When does the finite-range well r(1 − r) first bind in the s wave? Pointwise and averaged bounds

Take H = −∇² − g v(r) (ħ = 1, mass ½) in the continuum in three dimensions, with v(r) = r(1 − r) for r < 1 and v = 0 beyond. Bound states with ℓ = 0 appear at g = g₁, g₂, …. Write the radial function at zero energy as f, and bound g₁ by iterating from f₀ = 1 − r²/3. Compare the start 1 − r⁴/5, and the case of ℓ = 1.

Bounds are rounded outwards (lower ones down, upper ones up), and Temple's parameter ρ is rounded down. Errors and gaps come from the printed numbers.

Let h = Gf be the bounded solution of −h″ − 2h′/r = v f on r ≤ 1 with h′(1) = −h(1), which joins on to the radial function 1/r outside. G has a positive kernel and eigenvalues 1/gⱼ, so g₁ lies between the extremes of f/Gf for any positive f (Collatz–Wielandt). Put fₙ₊₁ = Gfₙ.

v f₀ = r − r² − r³/3 + r⁴/3
f₁ = 13/180 − r³/12 + r⁴/20 + r⁵/90 − r⁶/126
f₀/f₁ has an interior minimum just above 13.76 at r ≈ 0.24, and has its maximum (2/3)/(53/1260) = 840/53 ≈ 15.849 at r = 1.
v f₁ = 13r/180 − 13r²/180 − r⁴/12 + 2r⁵/15 − 7r⁶/180 − 2r⁷/105 + r⁸/126
f₂ = 151/30240 − 13r³/2160 + 13r⁴/3600 + r⁶/504 − r⁷/420 + 7r⁸/12960 + r⁹/4725 − r¹⁰/13860
f₁/f₂ has its minimum (13/180)/(151/30240) = 2184/151 ≈ 14.464 at r = 0, and has its maximum (53/1260)/(7157/2494800) = 104940/7157 ≈ 14.663 at r = 1.
v f₂ = 151r/30240 − 151r²/30240 − 13r⁴/2160 + 13r⁵/1350 − 13r⁶/3600 + r⁷/504 − 11r⁸/2520 + 53r⁹/18144 − 149r¹⁰/453600 − 59r¹¹/207900 + r¹²/13860
f₃ = 169777/495331200 − 151r³/362880 + 151r⁴/604800 + 13r⁶/90720 − 13r⁷/75600 + 13r⁸/259200 − r⁹/45360 + r¹⁰/25200 − 53r¹¹/2395008 + 149r¹²/70761600 + 59r¹³/37837800 − r¹⁴/2910600
f₂/f₃ has its minimum (151/30240)/(169777/495331200) = 2473380/169777 ≈ 14.568 at r = 0, and has its maximum (7157/2494800)/(66961/340540200) = 1953861/133922 ≈ 14.590 at r = 1.

G is symmetric, so aᵢ₊ⱼ = ∫₀¹ r² v fᵢ fⱼ dr depends only on i + j, and each aₖ/aₖ₊₁ is a Rayleigh quotient above g₁.
a₀ = 1/4 − 1/5 − 1/9 + 2/21 + 1/72 − 1/81 = 809/22680 ≈ 0.03567019
a₁ = 79187/32432400 ≈ 0.002441602, a₀/a₁ = 1156870/79187 ≈ 14.60934
a₂ ≈ 0.0001674080, a₁/a₂ ≈ 14.58474
a₃ ≈ 0.00001148009, a₂/a₃ ≈ 14.58246
a₄ ≈ 7.872654×10⁻⁷, a₃/a₄ ≈ 14.58224

Temple's inequality needs a number ρ ≤ g₂. Here Tr G = ∫₀¹ r v dr = 1/12 ≈ 0.083333, so g₁ ≤ a₁/a₂ ≤ 14.59 gives g₂ ≥ 1/(1/12 − 1/14.59) ≥ 67.5. With ρ = 67.5, g₁ ≥ (ρaₖ₊₁ − aₖ)/(ρaₖ₊₂ − aₖ₊₁) if the numerator is positive, and k = 0 gives about 0.129138/0.00885844. The row for fₙ gives the extremes of fₙ₋₁/fₙ, and then Temple's lower and Rayleigh's upper bound from the unrounded moments up to a₂ₙ, each pair with its relative gap.

iterate | least ratio | greatest | gap/g₁ | Temple | Rayleigh | gap/g₁
f₁ | 13.76 | 15.9 | 15% | 14.5779 | 14.5848 | 0.047%
f₂ | 14.46 | 14.663 | 1.4% | 14.582173 | 14.582237 | 0.00044%
f₃ | 14.568 | 14.5896 | 0.15% | 14.58220995 | 14.58221061 | 4.5×10⁻⁶%

A validated node count gives 14.58221033 < g₁ < 14.58221034, and g₂ ≈ 141.5. Measured from the middle of that interval, the last step divided the least ratio's error by 8.6 and Rayleigh's by 97. Knowing g₂ ≥ 141 would raise Temple's bound at f₂ to 14.58220989, and cut its error from 0.00026% to 3.1×10⁻⁶%.

Starting instead from f₀ = 1 − r⁴/5:
v f₀ = r − r² − r⁵/5 + r⁶/5
f₁ = 67/840 − r³/12 + r⁴/20 + r⁷/280 − r⁸/360
f₀/f₁ has its minimum 1/(67/840) = 840/67 ≈ 12.537 at r = 0, and has its maximum (4/5)/(17/360) = 288/17 ≈ 16.941 at r = 1. Indeed f₀ − (840/67)f₁ = r³(1050 − 831r − 45r⁴ + 35r⁵)/1005 ≥ 0.
v f₁ = 67r/840 − 67r²/840 − r⁴/12 + 2r⁵/15 − r⁶/20 + r⁸/280 − 2r⁹/315 + r¹⁰/360
f₂ = 9259/1663200 − 67r³/10080 + 67r⁴/16800 + r⁶/504 − r⁷/420 + r⁸/1440 − r¹⁰/30800 + r¹¹/20790 − r¹²/56160
f₁/f₂ has its minimum (67/840)/(9259/1663200) = 132660/9259 ≈ 14.328 at r = 0, and has its maximum (17/360)/(69269/21621600) = 1021020/69269 ≈ 14.740 at r = 1.
a₀ = 1/4 − 1/5 − 1/20 + 2/45 + 1/300 − 1/325 = 523/11700 ≈ 0.04470085
a₁ ≈ 0.003043360, a₀/a₁ ≈ 14.68799
a₂ ≈ 0.0002085580, a₁/a₂ ≈ 14.59239
So a₁/a₂ gives g₁ ≤ 14.593, an error of 0.074% instead of 0.018%, and f₁/f₂ lies between 14.32 and 14.74, a gap of 2.9% instead of 1.4%.

For ℓ = 1, the radial function is r f, −h″ − 4h′/r = v f with h′(1) = −3h(1), and aᵢ₊ⱼ = ∫₀¹ r⁴ v fᵢ fⱼ dr. From f₀ = 1 − 3r²/5:
v f₀ = r − r² − 3r³/5 + 3r⁴/5
f₁ = 19/900 − r³/18 + r⁴/28 + 3r⁵/200 − r⁶/90
f₀/f₁ has an interior minimum just above 47 at r ≈ 0.18, and has its maximum (2/5)/(13/2520) = 1008/13 ≈ 77.538 at r = 1.
v f₁ = 19r/900 − 19r²/900 − r⁴/18 + 23r⁵/252 − 29r⁶/1400 − 47r⁷/1800 + r⁸/90
f₂ = 7361/19051200 − 19r³/16200 + 19r⁴/25200 + r⁶/972 − 23r⁷/17640 + 29r⁸/123200 + 47r⁹/194400 − r¹⁰/11700
f₁/f₂ has its minimum (19/900)/(7361/19051200) = 402192/7361 ≈ 54.638 at r = 0, and has its maximum (13/2520)/(655/7783776) = 200772/3275 ≈ 61.304 at r = 1.
a₀ = 1/6 − 1/7 − 3/20 + 2/15 + 9/250 − 9/275 = 401/38500 ≈ 0.01041558
a₁ = 28213/162162000 ≈ 0.0001739803, a₀/a₁ = 1689012/28213 ≈ 59.86644
a₂ ≈ 2.95536746×10⁻⁶, a₁/a₂ ≈ 58.86928
a₃ ≈ 5.03877269×10⁻⁸, a₂/a₃ ≈ 58.65253
a₄ ≈ 8.59839304×10⁻¹⁰, a₃/a₄ ≈ 58.60133
Tr G = 1/36 ≈ 0.027778 and g₁ ≤ a₁/a₂ ≤ 58.87 allow ρ = 92.6. Temple's quotient at f₂ is about (1.71054×10⁻⁶)/(2.92334×10⁻⁸), so the moments give 58.513 ≤ g₁ ≤ 58.602, while f₁/f₂ lies between 54.6 and 61.4. These gaps are 0.15% and 12% of the node count's g₁ ≈ 58.58.